Building the Kantorovich potential of six atoms on 11 sites of a simple cubic lattice

A finite lattice model has six atoms, at most one per site. The sites are A (2,0,0), B (1,1,0), C (2,1,0), D (3,1,0), E (1,1,1), F (1,2,1), G (2,2,1), H (1,1,2), J (2,1,2), K (0,1,3), L (1,1,3). The soft-core pair energy 100/(1 + r⁶/8) is rounded to w = 89, 50, 23, 11, 6, 4, 2, 1, 1, 1, 0, 0, 0 at squared distances r² = 1, 2, 3, 4, 5, 6, 8, 9, 10, 11, 13, 14, 18. The mean occupations are ρ = A 0.4, B 0.6, C 0.6, D 0.8, E 0.4, F 0.6, G 0.8, H 0.4, J 0.6, K 0.4, L 0.4. A plan is a mixture of configurations (lists of occupied sites) with these means, and V is the least mean repulsion of any plan. No quantum state with these occupations has less.

The pair energies are
   B  C  D  E  F  G  H  J  K  L
A 50 89 50 23  4  6  4  6  0  1
B    89 11 89 50 23 11  6  1  1
C       89 50 23 50  6 11  0  1
D           6  4 23  2  6  0  0
E             89 50 89 50  6 11
F                89 50 23  4  6
G                   23 50  1  4
H                      89 50 89
J                          6 50
K                            89

Given any potential u on the sites, call a configuration's repulsion minus its sum of u its net energy. If c is the lowest of the 462 net energies, averaging gives V ≥ c + Σ u_i ρ_i. Start from the Hartree potential Σ_{j≠i} w_ij ρ_j, rounded: u = A 145, B 175, C 243, D 108, E 263, F 193, G 179, H 206, J 149, K 65, L 114. The lowest is ACEFJK, with c = 384 − 145 − 243 − 263 − 193 − 149 − 65 = −674, so V ≥ −674 + 1002.8 = 328.8.

If every lowest configuration has at most k atoms in a set S, but ρ(S) > k, raising u on S by δ gains δ(ρ(S) − k), until a fuller configuration ties. Each step scans many sets for an S with a large gain. It lists the configurations that are lowest, then one that ties with them soonest and its present net energy.
1. S = BCDGHJ has ρ = 3.8 but gets 2 from ACEFJK. ACEGHK has 3 there, at 447 − 145 − 243 − 263 − 179 − 206 − 65 = −654, so δ = 20. Now u = (145, 195, 263, 128, 263, 193, 199, 226, 169, 65, 114), c = −714, V ≥ 364.8.
2. S = FG has ρ = 1.4 but gets 1 from ACEFJK, ACEGHK, ACEGHL, CDEFJK. ACFGHL has 2 there, at 445 − 145 − 263 − 193 − 199 − 226 − 114 = −695, so δ = 19. Now u = (145, 195, 263, 128, 263, 212, 218, 226, 169, 65, 114), c = −733, V ≥ 372.4.
3. S = BFGJ has ρ = 2.6 but gets at most 2 from ACEFJK, ACEGHK, ACEGHL, ACFGHL, CDEFJK. ABDFGH has 3 there, at 400 − 145 − 195 − 128 − 212 − 218 − 226 = −724, so δ = 9. Now u = (145, 204, 263, 128, 263, 221, 227, 226, 178, 65, 114), c = −751, V ≥ 377.8.
4. S = ABCDFGJKL has ρ = 5.2 but gets 5 from ABDFGH, ACEFJK, ACFGHL, CDEFJK. BCDFJL has 6 there, at 370 − 204 − 263 − 128 − 221 − 178 − 114 = −738, so δ = 13. Now u = (158, 217, 276, 141, 263, 234, 240, 226, 191, 78, 127), c = −816, V ≥ 380.4.
5. S = BEGKL has ρ = 2.6 but gets 2 from ABDFGH, ACEFJK, ACFGHL, BCDFJL, CDEFJK. BCGHJK has 3 there, at 416 − 217 − 276 − 240 − 226 − 191 − 78 = −812, so δ = 4. Now u = (158, 221, 276, 141, 267, 234, 244, 226, 191, 82, 131), c = −824, V ≥ 382.8.
6. S = CDG has ρ = 2.2 but gets at most 2 from ABDFGH, ACEFJK, ACFGHL, BCDFJL, BCGHJK, CDEFJK. BCDGHL has 3 there, at 422 − 221 − 276 − 141 − 244 − 226 − 131 = −817, so δ = 7. Now u = (158, 221, 283, 148, 267, 234, 251, 226, 191, 82, 131), c = −838, V ≥ 384.2.
7. S = EG has ρ = 1.2 but gets at most 1 from ABDFGH, ACFGHL, BCDFJL, BCDGHL, BCGHJK, CDEFJK. ACEGJK has 2 there, at 398 − 158 − 283 − 267 − 251 − 191 − 82 = −834, so δ = 4. Now u = (158, 221, 283, 148, 271, 234, 255, 226, 191, 82, 131), c = −842, V ≥ 385.
8. S = DFGJL has ρ = 3.2 but gets at most 3 from ABDFGH, ACEGJK, ACFGHL, BCDGHL, BCGHJK, CDEFJK. ACFGJL has 4 there, at 413 − 158 − 283 − 234 − 255 − 191 − 131 = −839, so δ = 3. Now u = (158, 221, 283, 151, 271, 237, 258, 226, 194, 82, 134), c = −851, V ≥ 385.6.
9. S = EG has ρ = 1.2 but gets 1 from ABDFGH, ACFGHL, ACFGJL, BCDGHL, BCFGJL, CDEFJK, CDEFJL. BDEGJK has 2 there, at 328 − 221 − 151 − 271 − 258 − 194 − 82 = −849, so δ = 2. Now u = (158, 221, 283, 151, 273, 237, 260, 226, 194, 82, 134), c = −853, V ≥ 386.

The lowest configurations can now be mixed into ρ, and such a plan attains the bound:
probability | configuration | repulsion | sum of u
0.2 | ABDFGH | 400 | 1253
0.2 | ACFGJL | 413 | 1266
0.2 | BCDGHL | 422 | 1275
0.2 | BDEGJK | 328 | 1181
0.2 | CDEFJK | 367 | 1220
Hence V = 0.2·400 + 0.2·413 + 0.2·422 + 0.2·328 + 0.2·367 = 386, which is 115.84 below the mean field, Σ_{i<j} w_ij ρ_i ρ_j = 501.84. Relative to that 115.84, the gap was 49% initially, 12% after step 2, 2.8% after step 5, 0.86% after step 7 and 0.35% after step 8.

Other starting points would have given:
trial potential | u, rounded | lowest | V ≥ | gap
zero | 0, 0, 0, 0, 0, 0, 0, 0, 0, 0, 0 | ABDFJK | 221 | 142%
the Fermi–Amaldi potential, 5/6 of Σ_{j≠i} w_ij ρ_j | 121, 146, 203, 90, 219, 161, 149, 172, 124, 55, 95 | ACEFJK | 337.4 | 42%
the potential of ρ less the one unit of charge nearest the site (its own first) | 92, 139, 208, 90, 210, 158, 161, 153, 114, 20, 61 | CDEFJK | 353.6 | 28%